Lowest level of a polyomino of 13 squares with free and hard walls

· A · · ·
· B C D E
F G H I J
K L M · ·

In the union of these 13 unit squares, a particle has the energy ∫|∇ψ|² + ∮αψ², so that ∂ψ/∂n + αψ = 0 on the boundary. Here α = ∞ (hard, ψ = 0) along the left of FK, the left of AB and the top of A; and α = 0 (free, or Neumann) on every other wall. Bound the lowest eigenvalue λ, in the continuum. Which shared edges matter most to the lower bound?

Bounds are rounded outwards (lower ones down, upper ones up). Gaps and losses come from the printed bounds.

Along a straight run of squares, the energy per unit probability is at least the lowest level of an interval with the same length and end coefficients.

direction | runs | length | α at the ends | level ≥
along x | A | 1 | 0, ∞ | 2.4674
along x | BCDE | 4 | 0, ∞ | 0.1542
along x | FGHIJ | 5 | 0, ∞ | 0.0986
along x | KLM | 3 | 0, ∞ | 0.2741
along y | ABGL | 4 | 0, ∞ | 0.1542
along y | CHM | 3 | 0, 0 | 0
along y | DI, EJ, FK | 2 | 0, 0 | 0

No square's two runs are cheaper than F's, so slicing gives λ ≥ 0.0986.

From above, try a piecewise bilinear ψ with these corner values:

 ·  0  0  ·  ·  ·
 ·  0  4 11 15 16
 0  0  6 11 15 16
 0  3  6 10 15 16
 0  3  7  8  ·  ·

Summed over A to M, ∫|∇ψ|² = (64 + 160 + 226 + 96 + 6 + 36 + 144 + 124 + 124 + 6 + 54 + 76 + 48)/6 = 194 and ∫ψ² = (64 + 304 + 2416 + 6132 + 8652 + 36 + 576 + 2512 + 5914 + 8652 + 108 + 850 + 2184)/36 = 3200/3. So λ ≤ 291/1600 ≤ 0.1819.

Hersch's method gives each shared edge its own number p, and adds p∫ψ² over that edge to the energy on one side and −p∫ψ² on the other, which changes nothing in total. Each square then separates into intervals with these Robin coefficients at their ends (α at walls), and λ is at least the lowest square's level. The table gives each interval's two coefficients and its ground state, with rounded constants and coordinates measured within the square, and adds up the exact levels, each rounded down.

square | x ends: ground state | y ends: ground state | level ≥
A | (∞, 0): sin(πx/2) | (−1.672, ∞): sinh(1.52(1−y)) | 2.4674 − 2.3076 = 0.1598
B | (∞, −1.074): sinh(0.475x) | (−0.42, 1.672): sin(0.620(1−y) + 0.36) | −0.2254 + 0.3848 = 0.1594
C | (1.074, −0.388): sin(0.468x + 0.41) | (−0.059, 0): cosh(0.245(1−y)) | 0.2185 − 0.0602 = 0.1583
D | (0.388, −0.165): cos(0.385x − 0.79) | (0.01, 0): cos(0.0998(1−y)) | 0.1478 + 0.0099 = 0.1577
E | (0.165, 0): cos(0.395(1−x)) | (0.002, 0): cos(0.0447(1−y)) | 0.1563 + 0.0019 = 0.1582
F | (∞, −0.904): sin(0.532x) | (−0.118, 0): cosh(0.350(1−y)) | 0.2825 − 0.1228 = 0.1597
G | (0.904, −0.583): sinh(0.432x + 0.52) | (−0.02, 0.42): cos(0.587y + 0.034) | −0.1864 + 0.3445 = 0.1581
H | (0.583, −0.423): sinh(0.287x + 0.54) | (0.191, 0.059): cos(0.491y − 0.37) | −0.0823 + 0.2408 = 0.1585
I | (0.423, −0.169): cos(0.410x − 0.80) | (0, −0.01): cosh(0.100y) | 0.1681 − 0.0101 = 0.1580
J | (0.169, 0): cos(0.400(1−x)) | (0, −0.002): cosh(0.0447y) | 0.1598 − 0.0021 = 0.1577
K | (∞, −0.985): sin(0.212x) | (0, 0.118): cos(0.337y) | 0.0448 + 0.1135 = 0.1583
L | (0.985, −0.413): sin(0.372x + 0.36) | (0, 0.02): cos(0.141y) | 0.1385 + 0.0198 = 0.1583
M | (0.413, 0): cos(0.602(1−x)) | (0, −0.191): cosh(0.451y) | 0.3619 − 0.2039 = 0.1580

Hence λ ≥ 0.1577, set by D and J. Subdividing tightens this. Each row below uses the optimal p on its grid for the lower bound, and Rayleigh–Ritz with piecewise biquadratic functions for the upper one. Graded parts grow as 1:3:5:… from both ends.

parts per side | numbers p | functions | lower | upper | gap/upper | time
1 | 17 | 59 | 0.1581 | 0.1718 | 8.0% | 7 ms
2 equal | 86 | 223 | 0.1626 | 0.1701 | 4.4% | 20 ms
4 graded | 380 | 863 | 0.1657 | 0.1688 | 1.8% | 40 ms
8 graded | 1592 | 3391 | 0.1671 | 0.1684 | 0.77% | 0.2 s
16 graded | 6512 | 13439 | 0.16769 | 0.16815 | 0.27% | 0.6 s

The undivided squares give 0.1581 with optimal p. Here one edge at a time is held at p = 0, a plain Neumann cut, and the others are re-optimized.

edge | size of its best p | λ ≥ | loss
B–C | 1.07 | 0.1051 | 0.0530
H–I | 0.42 | 0.1171 | 0.0410
C–D | 0.39 | 0.1224 | 0.0357
K–L | 0.99 | 0.1361 | 0.0220
G–H | 0.58 | 0.1400 | 0.0181
L–M | 0.41 | 0.1414 | 0.0167
I–J | 0.17 | 0.1431 | 0.0150
D–E | 0.17 | 0.1436 | 0.0145
F–G | 0.90 | 0.1463 | 0.0118
A–B | 1.67 | 0.1476 | 0.0105
H–M | 0.19 | 0.1518 | 0.0063
B–G | 0.42 | 0.1541 | 0.0040
C–H | 0.06 | 0.1577 | 0.0004
F–K | 0.12 | 0.1580 | 0.0001

No other edge costs more than the last row. The largest p, 1.67 at A–B, isn't the most needed: its two squares hold 1.0% of the best trial state, and those of B–C hold 7.5%.